Glauber dynamics of the Ising ferromagnet on the stack of kagome layers

Every site of the stack of kagome layers (each site has 4 in-plane bonds and 2 interlayer bonds) has a spin + or −. A configuration's weight has a factor 10/9 per in-plane bond with equal spins and 4 per interlayer bond with equal spins. At rate 1 each site is redrawn given the rest. Bound the generator's least nonzero decay rate Δ, for all large periodic systems whose sides are multiples of 6 cells.

All bounds and ranges are rounded outwards (lower limits down, upper ones up).

Dobrushin's bound. A one-site difference between two coupled copies heals at rate 1. It spreads to a neighbour no faster than its influence, the total variation by which it changes that neighbour's law. So Δ ≥ 1 − Σ influence. Throughout, outside neighbours are treated as independent, even if shared or adjacent, which only adds cases. A site's law, as one neighbour (the partner) changes, with one row for each value of its odds:
other neighbours | odds +:− without the partner | P(+) if the partner is +, − | influence (decimals rounded up)
in-plane bond (largest only):
in-plane +++, interlayer +− | 1000:729 | 10000/16561, 100/181 | 0.0514
in-plane +++, interlayer −− | 125:1458 | 625/7186, 25/349 | 0.0154
in-plane ++−, interlayer +− | 10:9 | 100/181, 1/2 | 19/362
in-plane ++−, interlayer −− | 5:72 | 25/349, 1/17 | 76/5933
in-plane +−−, interlayer ++ | 72:5 | 16/17, 324/349 | 76/5933
in-plane +−−, interlayer +− | 9:10 | 1/2, 81/181 | 19/362
in-plane −−−, interlayer ++ | 1458:125 | 324/349, 6561/7186 | 0.0154
in-plane −−−, interlayer +− | 729:1000 | 81/181, 6561/16561 | 0.0514
interlayer bond (largest only):
in-plane ++++, interlayer − | 2500:6561 | 10000/16561, 625/7186 | 0.5169
in-plane +++−, interlayer + | 400:81 | 1600/1681, 100/181 | 0.3994
in-plane +++−, interlayer − | 25:81 | 100/181, 25/349 | 0.4809
in-plane ++−−, interlayer + | 4:1 | 16/17, 1/2 | 15/34
in-plane ++−−, interlayer − | 1:4 | 1/2, 1/17 | 15/34
in-plane +−−−, interlayer + | 81:25 | 324/349, 81/181 | 0.4809
in-plane +−−−, interlayer − | 81:400 | 81/181, 81/1681 | 0.3994
in-plane −−−−, interlayer + | 6561:2500 | 6561/7186, 6561/16561 | 0.5169
With the largest influences rounded up, 1 − (4·19/362 + 2·0.5169) is about −0.24, so it fails.

Pairs. Minus the generator is a sum H of projectors hₓ = 1 − (conditional average over site x), which commute unless adjacent, so H² ≥ H + Σ{h,h′} over bonds. Also {h,h′} ≥ −c(h + h′), with c the two sites' maximal correlation given the rest. The largest distinct values:
bond | their odds without each other | joint weights | c²
in-plane | 10:9, 10:9 | [[100,81], [81,81]] | 1539²/(181·162·181·162) = 361/131044
interlayer | 2500:6561, 2500:6561 | [[6250000,4100625], [4100625,43046721]] | 0.2671
So the largest c on each bond equals the largest influence, and this gains nothing on Dobrushin.

Clusters. A semidefinite program shares the products in H² among the bonds and the connected sets of k sites, so that each set's Σb{h,h′} + Σah is ≥ 0 for every boundary. Then Δ ≥ 1 − Σa, summed over the sets that contain a site.
k | shapes | boundary cases | Δ ≥ (each a constant) | Δ ≥ (each a depends on the neighbours) | unknowns in the latter | seconds
2 | 2 | 133 | fails (≈ −0.24) | fails (≈ −0.076) | 44 | 0.1
3 | 4 | 2235 | fails (≈ −0.15) | fails (≈ −0.042) | 241 | 7

Upper bound. Δ ≤ ⟨H²⟩/⟨H⟩ for any test function. Take Σεₓuₓ, with u = 1, −1 on +, − and ε of one sign. With dₓ = hₓuₓ, the ratio is 1 + 2Σ_bonds Re(ε*ε′)⟨dd′⟩/Σ_sites |ε|²⟨d²⟩. Each average lies between its extremes over all boundary conditions of a surrounding patch:
patch | ⟨d²⟩ | ⟨dd′⟩ in-plane | ⟨dd′⟩ interlayer | Δ ≤
12 sites (0.06 s) | 0.26 to 0.66 | −0.024 to −0.0037 | −0.264 to −0.11 | 0.645
14 sites (0.09 s) | 0.264 to 0.649 | −0.0233 to −0.0038 | −0.259 to −0.112 | 0.632
20 sites (3 s) | 0.267 to 0.639 | −0.0221 to −0.004 | −0.242 to −0.119 | 0.603
Per cell, the last is 1 + (−12·0.004 − 6·0.119)/(3·0.639). So Δ ≤ 0.603, and none of these lower bounds is positive.